Three lower bounds compared for a Coulomb-plus-quadratic potential in two dimensions

(a) A particle in two dimensions has H = −∇² + V with V = 9r² − 1/r (ħ²/2m = 1). E₀ is its lowest energy with angular momentum ℓ = 1. Bound E₀ by a solvable potential, by a factorization and by Temple's inequality.
(b) As in (a), with V = 9r² − 4/r.

Bounds are rounded outwards (lower ones down, upper ones up), and energy variances are rounded up. Gaps, percentages and ratios of misses come from the rounded numbers as printed.

(a) Writing ψ = re^(iθ)f(r) makes f a radial function in 4 dimensions, with ∇²f = f″ + 3f′/r and weight r³.

The isotonic potential V₀ = 9r² − 11/(36r²) has levels eₙ = 3(4n + 11/3). Since
  r²(V − V₀ + 9/11) = 9r²/11 − r + 11/36 = (9/11)(r − 11/18)² ≥ 0
min–max gives E₀ ≥ 11 − 9/11 = 112/11.

For real W(r), integrating ‖f′ + Wf‖² by parts gives H = A†A + U, with A = d/dr + W and U = V + div W − W², where div W = W′ + 3W/r (it is enough to treat f that vanish near r = 0). As A†A ≥ 0, E₀ ≥ inf U, and a number lies under U if the difference can be written with no negative term. With W = br + a, U = (9 − b²)r² − 2abr + 4b − a² + (3a − 1)/r, and inf U is largest near a = 0.333 and b = 2.80. For W = 14r/5 + 1/3,
  div W = 56/5 + 1/r and W² = 196r²/25 + 28r/15 + 1/9
  U = 29r²/25 − 28r/15 + 499/45
  U − 31/3 = 29r²/25 − 28r/15 + 34/45 = (29/25)(r − 70/87)² + 2/435 ≥ 0
so E₀ ≥ 31/3 > 10.33.

Let E₁ be the next level in this sector. The isotonic potential V₀ = 9r² − 5/(9r²) has levels eₙ = 3(4n + 10/3). Since
  r²(V − V₀ + 1/2) = r²/2 − r + 5/9 = (1/2)(r − 1)² + 1/18 ≥ 0
min–max gives E₁ ≥ 22 − 1/2 = 43/2. If E₁ ≥ ρ, then (H − E₀)(H − ρ) ≥ 0, so a state of mean energy η < ρ and variance σ² gives Temple's bounds η − σ²/(ρ − η) ≤ E₀ ≤ η.

For f = φ = e^(−7r/3), (H + 49/9)f = (9r² + 6/r)φ. Averaging over the normalized φ², ⟨rⁿ⁺¹⟩/⟨rⁿ⟩ = 3(n + 4)/14, so ⟨1/r²⟩ = 98/27, ⟨1/r⟩ = 14/9, ⟨r⟩ = 6/7, ⟨r²⟩ = 45/49 and ⟨r⁴⟩ = 1215/686. Then
  (f, (H + 49/9)f) = ⟨9r² + 6/r⟩ = 405/49 + 28/3 = 2587/147
  ‖(H + 49/9)f‖² = ⟨81r⁴ + 108r + 36/r²⟩ = 98415/686 + 648/7 + 392/3 = 754669/2058
so η = −49/9 + 2587/147 = 5360/441 and σ² = 754669/2058 − (2587/147)² < 57. Thus E₀ ≥ 5360/441 − 57/(43/2 − 5360/441) > 6.05.

So 10.33 ≤ E₀ ≤ 12.16, a gap of 29% of the kinetic energy (6.42). Numerically (uncertified) E₀ ≈ 10.431. On the same scale the lower bounds 10.18, 10.33 and 6.05 miss it by 3.9%, 1.6% and 68%, and the upper by 27%. Here the factorization comes 0.251/0.101 ≈ 2.5 times closer than the solvable potential.

(b) The isotonic potential V₀ = 9r² − 3/(4r²) has levels eₙ = 3(4n + 3). Since
  r²(V − V₀ + 16/3) = 16r²/3 − 4r + 3/4 = (16/3)(r − 3/8)² ≥ 0
min–max gives E₀ ≥ 9 − 16/3 = 11/3.

With W = kr + b + a/r, U = (9 − k²)r² − 2bkr − 2ak − b² + 4k + (−2ab + 3b − 4)/r + (2a − a²)/r², and inf U is largest near a = 0.0559, b = 1.01 and k = 2.56. For W = 38r/15 + 31/30 + 1/(20r),
  div W = 152/15 + 31/(10r) + 1/(10r²) and W² = 1444r²/225 + 1178r/225 + 1189/900 + 31/(300r) + 1/(400r²)
  U = 581r²/225 − 1178r/225 + 7931/900 − 301/(300r) + 39/(400r²)
  r²(U − 129/25) = 581r⁴/225 − 1178r³/225 + 3287r²/900 − 301r/300 + 39/400 = (r − 1/4)²[(1775/693)(r − 77/100)² + 362r²/17325] + r/400 + 149/57600 ≥ 0
so E₀ ≥ 129/25 = 5.16.

With the same comparison to V₀ = 9r² − 3/(4r²), min–max gives E₁ ≥ 21 − 16/3 = 47/3.

For f = (1 + 4r)φ with φ = e^(−4r), (H − 5)f = (36r³ + 9r² − 84r + 43 − 4/r)φ. Averaging over the normalized φ², ⟨rⁿ⁺¹⟩/⟨rⁿ⟩ = (n + 4)/8, so ⟨1/r²⟩ = 32/3, ⟨1/r⟩ = 8/3, ⟨r⟩ = 1/2, ⟨r²⟩ = 5/16, ⟨r³⟩ = 15/64, ⟨r⁴⟩ = 105/512, ⟨r⁵⟩ = 105/512 and ⟨r⁶⟩ = 945/4096. Then
  ‖f‖² = ⟨16r² + 8r + 1⟩ = 5 + 4 + 1 = 10
  (f, (H − 5)f) = ⟨144r⁴ + 72r³ − 327r² + 88r + 27 − 4/r⟩ = 945/32 + 135/8 − 1635/16 + 44 + 27 − 32/3 = 437/96
  ‖(H − 5)f‖² = ⟨1296r⁶ + 648r⁵ − 5967r⁴ + 1584r³ + 7542r² − 7296r + 2521 − 344/r + 16/r²⟩ = 76545/256 + 8505/64 − 626535/512 + 1485/4 + 18855/8 − 3648 + 2521 − 2752/3 + 512/3 = 96233/1536
so η = 5 + (437/96)/10 = 5237/960 and σ² = (96233/1536)/10 − (437/960)² < 6.06. Thus E₀ ≥ 5237/960 − 6.06/(47/3 − 5237/960) > 4.861.

So 5.160 ≤ E₀ ≤ 5.456, a gap of 3.6% of the kinetic energy (8.21). Numerically (uncertified) E₀ ≈ 5.2552. On the same scale the lower bounds 3.666, 5.160 and 4.861 miss it by 19%, 1.2% and 4.8%, and the upper by 2.4%. Here the factorization comes 0.3942/0.0952 ≈ 4.1 times closer than Temple's inequality.